Local-energy lower bounds in the S sector of charges −2, −1, +3 with masses 6, 1, ∞

Particles 1, 2 and 3 have charges −2, −1, +3 and masses 6, 1, ∞, and move in continuous space. With ħ = 1,
H = p₁²/12 + p₂²/2 − 6/r₁ − 3/r₂ + 2/r₁₂,
where r₁ and r₂ are measured from particle 3.
The S sector has L = 0 and even parity. Its continuum starts at E∞ = −108, the 1s energy of the pair (1, 3). Bound the bottom E₁ of its spectrum from below without knowing any higher level, with gaps relative to the binding energy B = E∞ − E₁.

Bounds and the final range are rounded outwards (lower ends down, upper ends up). Gaps come from the printed numbers.

Barta's inequality. Take φ = exp(−S), which needn't be normalizable. Writing ψ = φf gives ⟨H⟩ = ∫ |φ|² Σᵢ|∇ᵢf|²/(2mᵢ) + ⟨Hφ/φ⟩, so E₁ is at least the infimum of the local energy Hφ/φ = V + Σᵢ(ΔᵢS − |∇ᵢS|²)/(2mᵢ). The poles of the potential V cancel if S's slope in each distance is exactly that pair's reduced mass times its attraction, here 6 × 6, 1 × 3 and −(6/7) × 2. That gives S₀ = 36r₁ + 3r₂ − (12/7)r₁₂ and, with θᵢ the angle at particle i,
Hφ/φ = −1599/14 + (72/7) cos θ₁ + (36/7) cos θ₂.
This is least on a straight line, since a stationary triangle would need all three cosines' coefficients to share a strict sign. With particle 1, 2 or 3 in the middle it is −1671/14, −1527/14 or −1383/14, so E₁ ≥ −1671/14. Dropping the repulsion gives −112.5, which is better. From above, 111 Hylleraas terms give E₁ ≤ −108.5038, which sets the scale B ≈ 0.5038.

Cubic corrections. Take S = S₀ + P/(ℓ² + r₁² + r₂²) with ℓ = 0.1, where the cubic P leaves those slopes unchanged wherever two particles meet. Hφ/φ is concave in P, so the best P solves a convex problem. Its terms were dropped one at a time, always the one least missed on a sample of triangles. The table admits them in the reverse order, and gives the best bound so far:
term added | E₁ ≥ | gap/B
r₂(r₁² − r₁₂²) | −1671/14 | 22
r₂² | −115.57 | 14
r₁³ | −110.3 | 3.6
r₂³ | −109.98 | 2.9
r₁² | −109.221 | 1.4
r₁₂³ | −109.204 | 1.4
[r₁r₂(r₁ + r₂ − r₁₂) + r₁₂(r₁² + r₂²)/2] | −108.928 | 0.84
r₁(r₂² − r₁₂²) | −108.764 | 0.52
r₁₂² | −108.725 | 0.44
r₁₂(r₁² − r₂²) | −108.721 | 0.43
With all the terms, ℓ = 0.04 gives −108.853, ℓ = 0.3 gives −109.146 and ℓ = 0.8 gives −110.4.

Certificates. Clearing denominators turns Hφ/φ − E into a polynomial of degree 11, and its Bernstein coefficients are checked to be nonnegative on boxes of size and shape that cover all triangles, however large. With P's coefficients rounded, which can cost a little,
P = 0.52r₂² − 1.2r₂(r₁² − r₁₂²) proves E₁ ≥ −115.63;
P = 0.075r₂² − 6.5r₁³ − 0.86r₂(r₁² − r₁₂²) proves E₁ ≥ −110.34;
P = 0.3114r₁² + 0.1758r₂² − 2.711r₁³ − 1.366r₂³ − 0.6743r₁₂³ − 1.652r₂(r₁² − r₁₂²) + 0.8578[r₁r₂(r₁ + r₂ − r₁₂) + r₁₂(r₁² + r₂²)/2] proves E₁ ≥ −108.931. On a few triangles, the local energy of S₀ compares as follows with that for the last P, whose three parts use the unrounded slopes:
r₁, r₂, r₁₂ | Hφ/φ for S₀ | S's three slopes | V | terms linear in S | quadratic term | Hφ/φ
0.03, 0.06, 0.09 | −98.79 | 36.4, 4.15, −1.59 | −227.78 | 250.08 | −104.10 | −81.80
0.03, 0.15, 0.12 | −119.36 | 36.2, 2.26, −0.621 | −203.333 | 208.547 | −114.100 | −108.886
0.06, 0.03, 0.03 | −109.07 | 36.1, 3.35, −1.61 | −133.333 | 144.766 | −111.399 | −99.966
0.06, 0.3, 0.3 | −108.15 | 35.8, 1.81, −0.363 | −103.33 | 102.50 | −107.42 | −108.25
0.09, 0.12, 0.15 | −103.93 | 34.9, 3.37, −1.27 | −78.33 | 75.86 | −100.07 | −102.54
0.12, 0.15, 0.03 | −119.36 | 34.9, 2.63, −1.43 | −3.333 | 9.986 | −110.610 | −103.957
0.15, 0.06, 0.12 | −106.31 | 33.9, 3.67, −1.77 | −73.33 | 75.72 | −96.93 | −94.54
0.18, 0.24, 0.3 | −103.93 | 33.9, 3.31, −1.14 | −39.17 | 35.96 | −95.22 | −98.43

What holds the cubic bound down at ℓ = 0.1. The dual optimum (uncertified) is a distribution over the triangles where Hφ/φ is least. Each row merges nearby triangles and shows the heaviest:
weight | r₁, r₂, r₁₂
81% | infinitely large, as ≈ 0 : 1.00 : 1.00 (flat)
14% | 0.045, 0.186, 0.205
3% | 0.017, 0.146, 0.129 (flat)
2% | all others

Higher degrees. Take S = S₀ + P/(ℓ² + r₁² + r₂²)ⁿ, with P of degree 2n + 1 and ℓ from a coarse scan:
n | coefficients | ℓ | E₁ ≥ | gap/B | seconds
1 | 10 | 0.1 | −108.721 | 0.43 | 2
2 | 40 | 0.8 | −108.797 | 0.58 | 20
3 | 98 | 1 | −108.5965 | 0.18 | 100
n = 2 gains nothing. That reflects the search and its choice of ℓ, since at equal ℓ its functions include those of lower n.
So −108.5965 ≤ E₁ ≤ −108.5038. The binding energy lies between 0.5038 and 0.5965.